Two unequal rooms joined by two doors

The hard box 0 < x < 14, 0 < y < 6 has a thin hard wall at x = 9, open for 0 < y < 1 and 5 < y < 6. Bound the lowest levels of the continuum −∇².

Bounds, including those on the lowest level's shift, are rounded outwards (lower ones down, upper ones up). Gaps, percentages and the shift come from the printed numbers.

Without the wall, the first levels are 29π²/882 = 0.3245 and 85π²/1764 = 0.4756. With the doors shut, the first is 13π²/324 = 0.39600265. At energy E, the mode sin qy with q = mπ/6 has κ = √(q² − E), and with unit value at the wall and zero at both ends, its slope drops there by D = κ(coth 9κ + coth 5κ).

Weinstein's method lowers the levels by relaxing ψ = 0 on the wall to the single condition ∫gψ dy = 0. Take g = 5 on (1, 1.25), 6 on (1.25, 4.75) and 5 on (4.75, 5), so that G = ∫g sin qy dy = [5 cos(q) + cos(5q/4) − cos(19q/4) − 5 cos(5q)]/q. At E = 0.395:

m | κ | D | G | G²/D ≤
1 | 0.347627i | −26.90 | 19.570 | −14.23
3 | 1.4396 | 2.879 | −0.487 | 0.09
5 | 2.5414 | 5.083 | −4.065 | 3.26
7 | 3.611 | 7.222 | −2.434 | 0.83
9 | 4.6703 | 9.341 | 0.392 | 0.02
11 | 5.725 | 11.45 | 1.715 | 0.26
13 | 6.778 | 13.56 | 1.093 | 0.09
15 | 7.829 | 15.66 | −0.235 | 0.01
17 | 8.879 | 17.76 | −0.944 | 0.06
19 | 9.929 | 19.86 | −0.671 | 0.03

The modes that the table skips have G = 0. The later terms add at most 0.09, for a total of at most −9.49. A negative total means that the constraint removes the one level below E, so λ₁ ≥ 0.395. From above, let ψ solve −∇²ψ = Eψ in each room. Across the doors it is piecewise linear, with 0 at the ends and 1 at 0.5 and 1 at 5.5. Its transform is F = [4 sin(q/2) − 2 sin(q) − 2 sin(5q) + 4 sin(11q/2)]/q². At E = 0.396:

m | κ | D | F | F²D ≤
1 | 0.3490620607i | −10234 | 0.25734 | −677.7
3 | 1.439 | 2.878 | 0.671 | 1.3
5 | 2.541 | 5.082 | 0.836 | 3.6
7 | 3.611 | 7.222 | 0.724 | 3.8
9 | 4.670 | 9.340 | 0.435 | 1.8
11 | 5.725 | 11.45 | 0.123 | 0.2
13 | 6.778 | 13.56 | −0.088 | 0.2
15 | 7.829 | 15.66 | −0.157 | 0.4
17 | 8.879 | 17.76 | −0.123 | 0.3
19 | 9.928 | 19.86 | −0.058 | 0.1

The modes that the table skips have F = 0. The later terms add at most 0.3, for a total of at most −665.7. This has the sign of ∫|∇ψ|² − Eψ², so λ₁ ≤ 0.396. With several functions of each kind the sums become matrices, whose negative eigenvalues count the levels. The first row below starts afresh, with a constant g on each piece of wall and a single hat function in each door, and later rows subdivide these, most finely near the wall's tips.

functions g, ψ | λ₁ | λ₂ | λ₃ | λ₄ | λ₁'s gap/shift | time
1, 2 | 0.39566 to 0.39585 | 0.6669 to 0.6681 | 0.7601 to 0.7610 | 1.146 to 1.218 | 79% | 0.1 s
6, 4 | 0.395714 to 0.395798 | 0.6672 to 0.6678 | 0.7603 to 0.7608 | 1.217 to 1.218 | 35% | 0.2 s
12, 10 | 0.395752 to 0.395770 | 0.6674 to 0.6676 | 0.7605 to 0.7607 | 1.217 to 1.218 | 7.5% | 0.2 s
22, 24 | 0.3957603 to 0.3957626 | 0.6674 to 0.6676 | 0.7605 to 0.7606 | 1.217 to 1.218 | 0.96% | 0.3 s

The shift of λ₁ from the shut room is 0.0002400 to 0.0002424, and the table divides by the first. That is 0.3% of what removing the wall would give, with 33% of it open.